Free energy of a spin-1/2 Heisenberg cluster on a bipyramid over a 7-gon

Quantum spins a, b, c, d, e, f, g, h, i of size 1/2 have H = ΣJ S·S′ = a·b + a·c + a·d + a·e + a·f + a·g + a·h + b·i + c·i + d·i + e·i + f·i + g·i + h·i + 3 (b·c + b·h + c·d + d·e + e·f + f·g + g·h). With ħ and Boltzmann's constant 1, bound F = −T ln Z at T = 2.

Bounds are rounded outwards (lower ones down, upper ones up), and the gaps between them come from the printed numbers.

There are 2⁹ = 512 states. With X = S(S + 1) = 3/4, the means mₙ of Hⁿ over them are m₁ = 0, m₂ = ΣJ²XX′/3 = (14×(3/4)² + 7×9×(3/4)²)/3 = 231/16 and, with 14 triangles, m₃ = (2/3)ΣΠ(JX) − ΣJ³XX′/6 = (2/3)(14×81/64) − (1827/16)/6 = −231/32. Exact integer traces give the next ones as 141309/256, −164535/256, 127470819/4096, −422376381/8192.

Adding angular momenta, a·(b + c + d + e + f + g + h) ≥ −9/4, 3 c·(b + d) ≥ −3, 3 h·(b + g) ≥ −3, i·(b + c + d + e + f + g + h) ≥ −9/4, 3 e·(d + f) ≥ −3 and 3 f·g ≥ −9/4, so H ≥ −63/4. Parallel spins give the ceiling 35/4.

Z/512 is the mean over the spectrum of φ(x) = exp(−(1/2)x), whose derivatives alternate in sign. A Gauss, Radau or Lobatto rule replaces the spectrum by a few weighted nodes with the same first K moments. It fixes none, one or both of those two ends as nodes, and the others are the roots of an orthogonal polynomial. By Hermite's remainder it overestimates Z if it has a node at −63/4, and otherwise underestimates it.
K = 2: Radau gives (11/200) φ(−63/4) + (189/200) φ(11/12) ≈ 144.7 + 0.6, so F ≥ −22.435.
   Radau gives (175/208) φ(−33/20) + (33/208) φ(35/4) ≈ 1.920 + 0.002, so F ≤ −13.783.
K = 3: Lobatto gives (209/9863) φ(−63/4) + 0.8654 φ(−143/188) + (473/4172) φ(35/4) ≈ 55.75 + 1.27 + 0.001, so F ≥ −20.564.
   Gauss, from the roots of 16x² + 8x − 231, gives 0.46717 φ((−1 − 2√58)/4) + 0.5328 φ((−1 + 2√58)/4) ≈ 3.553 + 0.090, so F ≤ −15.062.
K = 4: Radau, from the roots of 7568x² − 8648x − 97867, gives 0.005949 φ(−63/4) + 0.5622 φ(−3.070) + 0.4319 φ(4.213) ≈ 15.65 + 2.61 + 0.05, so F ≥ −18.292.
   Radau, from the roots of 3344x² + 12032x − 31185, gives 0.2974 φ(−5.343) + 0.6508 φ(1.745) + (407/7860) φ(35/4) ≈ 4.301 + 0.272 + 0.001, so F ≤ −15.517.
K = 5: Lobatto, from the roots of 270592x² + 589004x − 2815997, gives 0.002220 φ(−63/4) + 0.3740 φ(−4.493) + 0.5818 φ(2.316) + 0.04201 φ(35/4) ≈ 5.840 + 3.536 + 0.183 + 0.001, so F ≥ −16.992.
   Gauss, from the roots of x³ + 0.77220x² − 37.847x − 3.9299, gives 0.17532 φ(−6.5010) + 0.6183 φ(−0.1036) + 0.2064 φ(5.832) ≈ 4.524 + 0.651 + 0.011, so F ≤ −15.768.
K = 6: Radau, from the roots of x³ − 1.3034x² − 35.475x + 22.912, gives 0.00085662 φ(−63/4) + 0.2401 φ(−5.668) + 0.60286 φ(0.6382) + 0.15623 φ(6.333) ≈ 2.253 + 4.085 + 0.438 + 0.007, so F ≥ −16.306.
   Radau, from the roots of x³ + 5.620x² − 20.41x − 49.14, gives 0.1004 φ(−7.471) + 0.49144 φ(−1.801) + 0.37973 φ(3.652) + 0.028401 φ(35/4) ≈ 4.208 + 1.209 + 0.061 + 0.0004, so F ≤ −15.878.

Twenty traces took 0.2 s. Gaps are relative to −T ln 512 − F, which is 3.44 at the last row's midpoint, and K = 11 is skipped.
K | F ≥ | F ≤ | gap
6 | −16.306 | −15.878 | 12%
7 | −16.005 | −15.906 | 2.9%
8 | −15.944 | −15.917 | 0.78%
9 | −15.9237 | −15.9193 | 0.13%
10 | −15.92093 | −15.91993 | 0.029%
12 | −15.920087 | −15.920055 | 0.00093%
13 | −15.9200613 | −15.9200578 | 0.00010%
For the lower bound at K = 6, the bond-by-bond floor −105/4 gives −18.654, and the floor −9.57 from a certified diagonalization gives −15.973.

The susceptibility has χT = tr M²e^(−H/T)/Z, with M = ΣSᶻ. The same rules bound that trace, on the spectrum weighted by M², and it is divided by the opposite bound on Z. The mean of M² over all states is ΣX/3 = 9/4, that of M²H is (2/9)ΣJXX′ = 35/8, and higher powers of H give 2555/64, 5579/32, 1763069/1024, 20284565/2048. With K = 12:
T | F ≥ | F ≤ | χT ≥ | χT ≤
8 | −50.822 | −50.821 | 1.760 | 1.761
4 | −26.776 | −26.775 | 1.381 | 1.382
2 | −15.921 | −15.920 | 0.899 | 0.900
1 | −11.80 | −11.77 | 0.52 | 0.56
1/2 | −12.16 | −10.34 | 0.008 | no useful bound